Is there a complete gap above band 1 of a tetragonal lattice with space group P4/mmm?

An atom in the infinite continuum has H = −∇² + V with

V = 0.5 (cos x + cos y) + 0.3 (cos x cos z + cos y cos z).

The coordinates are the phases bᵢ·r of the cell's reciprocal basis, so ∇² = ∂x² + ∂y² + 0.75∂z², with energies in units of ħ²b₁²/2m. Reciprocal vectors G = (h, j, l) have integer entries, and |G|² = h² + j² + 0.75l². Bound Δ = min E₂(k) − max E₁(k), over the whole Brillouin zone of the primitive cell.

Bounds are rounded outwards (lower ones down, upper ones up), and squared distances are rounded up. Percentages and bounds on Δ come from the printed numbers, unless marked “before rounding” or “by slope”.

Term by term, V ≥ v = −(0.5×2 + 0.3×2) = −1.6. Treated as separate oscillators (uncertified), the wells give Δ ≈ 0.95.

well at (in units of π) | per primitive cell | V | curvatures κ | quanta √(2κ) | lowest level
(1, 1, 0) | 1 | −1.60 | 0.450, 0.800, 0.800 | 0.949, 1.26, 1.26 | 0.13

Symmetry and time reversal leave 1/16 of the zone, a polyhedron with corners Γ = (0, 0, 0), Z = (0, 0, 1/2), X = (1/2, 0, 0), R = (1/2, 0, 1/2), M = (1/2, 1/2, 0) and A = (1/2, 1/2, 1/2), where |k|² ≤ 11/16. Plane waves up to a cutoff give upper bounds. On the rest H(k) ≥ d(G) = (|G| − |k|max)² − 1.6. If every d exceeds 0.6, subtracting Σ V|G⟩⟨G|V/(d − 0.6) over them (Schur) gives a lower matrix, whose levels below 0.6 are lower bounds at every k. Where a coarse search puts the edges, the two matrices give:

G² up to | waves | least d | E₁ at A | E₂ at Z
3 | 29 | (√4 − 0.829)² − 1.6 ≈ −0.2 | ≤ −0.019, no lower bound | ≤ 0.065, no lower bound
5.75 | 81 | (√6.75 − 0.829)² − 1.6 ≈ 1.5 | [−0.0791, −0.0722] | [0.0551, 0.0563]
9.75 | 147 | (√10 − 0.829)² − 1.6 ≈ 3.8 | [−0.07495, −0.07446] | [0.056029, 0.056039]
14.75 | 277 | (√15.75 − 0.829)² − 1.6 ≈ 8.3 | [−0.074724, −0.074721] | [0.056034, 0.056035]

With 277 waves, the symmetry points and corners show that Δ ≤ 0.057 + 0.075 = 0.132:

k | levels for V = 0 | E₁ | E₂
Γ | 0, 3/4 (×2) | [−0.285, −0.284] | [0.487, 0.488]
Z | 3/16 (×2) | [−0.195, −0.194] | [0.056, 0.057]
X | 1/4 (×2) | [−0.212, −0.211] | [0.336, 0.337]
R | 7/16 (×4) | [−0.135, −0.134] | [0.170, 0.171]
M | 1/2 (×4) | [−0.142, −0.141] | [0.425, 0.426]
A | 11/16 (×8) | [−0.075, −0.074] | [0.283, 0.284]

In between, use that H(k) − |k|² is affine in k. Cut the domain into eight cells and freeze the lowest state of each centre. Its energy is at least E₁ and convex in k, so the corners prove E₁ ≤ 0.063:

corners (worst 6 cells) | top Ritz value there
(1/4, 1/4, 1/4), X, M, A | −0.132, −0.118, −0.074, 0.063
(1/4, 1/4, 1/4), (1/2, 1/4, 1/4), R, A | −0.121, −0.129, −0.063, 0.034
(1/4, 1/4, 1/4), (1/4, 1/4, 1/2), R, A | −0.123, −0.114, −0.060, 0.034
Γ, Z, R, (1/4, 1/4, 1/4) | −0.224, −0.132, 0.020, −0.163
Γ, X, M, (1/4, 1/4, 1/4) | −0.191, −0.141, 0.015, −0.172
Γ, X, R, (1/4, 1/4, 1/4) | −0.199, −0.151, −0.005, −0.163

For E₂, cut the domain afresh, and in each cell add to the lower matrix a large multiple of the projector on the centre's lowest state. That has rank one, so the least eigenvalue μ is still at most E₂. For any point c, μ − |k − c|² is concave in k, so its least value at the corners bounds the whole cell. With rounded entries this gives E₂ ≥ 0.015:

corners (worst 6 cells) | μ there | c | squared distance to c | least difference
(0, 0, 1/4), Z, (1/4, 0, 1/4), (1/4, 1/4, 1/4) | 0.197, 0.015, 0.239, 0.281 | Z | 0.047, 0, 0.110, 0.172 | 0.015
(1/4, 1/4, 1/4), Z, R, (1/4, 1/4, 1/2) | 0.244, 0.049, 0.162, 0.139 | (0.14, 0, 0.5) | 0.122, 0.020, 0.130, 0.075 | 0.029
(1/4, 0, 1/4), Z, (1/4, 0, 1/2), (1/4, 1/4, 1/4) | 0.229, 0.032, 0.076, 0.273 | (0.04, 0, 0.5) | 0.091, 0.002, 0.045, 0.154 | 0.030
(1/4, 0, 1/4), (1/4, 0, 1/2), R, (1/4, 1/4, 1/4) | 0.225, 0.079, 0.144, 0.269 | (1/4, 0, 1/2) | 0.047, 0, 0.063, 0.110 | 0.079
Γ, X, R, A | 0.460, 0.312, 0.111, 0.202 | (0.45, 0.16, 0.45) | 0.380, 0.180, 0.030, 0.120 | 0.080
Γ, X, M, A | 0.474, 0.311, 0.332, 0.182 | (0.41, 0.32, 0.32) | 0.348, 0.188, 0.118, 0.065 | 0.117

Conversely, E₁ ≥ −0.074724 at A and E₂ ≤ 0.056035 at Z, so Δ ≤ 0.130759. The slack is the distance to that, as a share of its size. Now bisect the worst cell repeatedly, each half keeping its parent's bound if that is better. Here the corner values and distances aren't rounded. For comparison, the last column uses only that √(E + 1.6) has slope at most 1 in k, with at least as many cells.

cells | max E₁ ≤ | min E₂ ≥ | Δ ≥ | slack | time | Δ ≥, by slope
3 + 3 | 0.164 | −0.009 | −0.173 | 232% | 0.2 s | −2.002
8 + 8 | 0.063 | 0.015 | −0.048 | 137% | 0.6 s | −1.417
40 + 40 | −0.063 | 0.055 | 0.118 | 9.8% | 3.2 s | −0.686
200 + 40 | −0.07472 | 0.05580 | 0.13052 | 0.18% | 6.0 s | −0.244

So 0.13052 ≤ Δ ≤ 0.130759, and the gap is complete. Before rounding, the cutoff's uncertainty in the two levels behind the upper bound makes up under 1% of this interval. Discarding the cells whose bounds rule them out puts the maximum within 0.0079 of A and the minimum within 0.11 of Z, up to symmetry, so the gap is indirect. The oscillator estimate is about 7.3 times the gap.

The same proof at other depths gives:

V scaled by | max E₁ | min E₂ | Δ
0.25 | [0.517, 0.518] | [0.179, 0.180] | [−0.339, −0.337]
0.5 | [0.332, 0.333] | [0.154, 0.155] | [−0.179, −0.177]
0.75 | [0.135, 0.136] | [0.113, 0.114] | [−0.023, −0.021]
1 | [−0.074724, −0.07472] | [0.05580, 0.056035] | [0.13052, 0.130759]

The gap opens between 0.75 and 1 times this depth.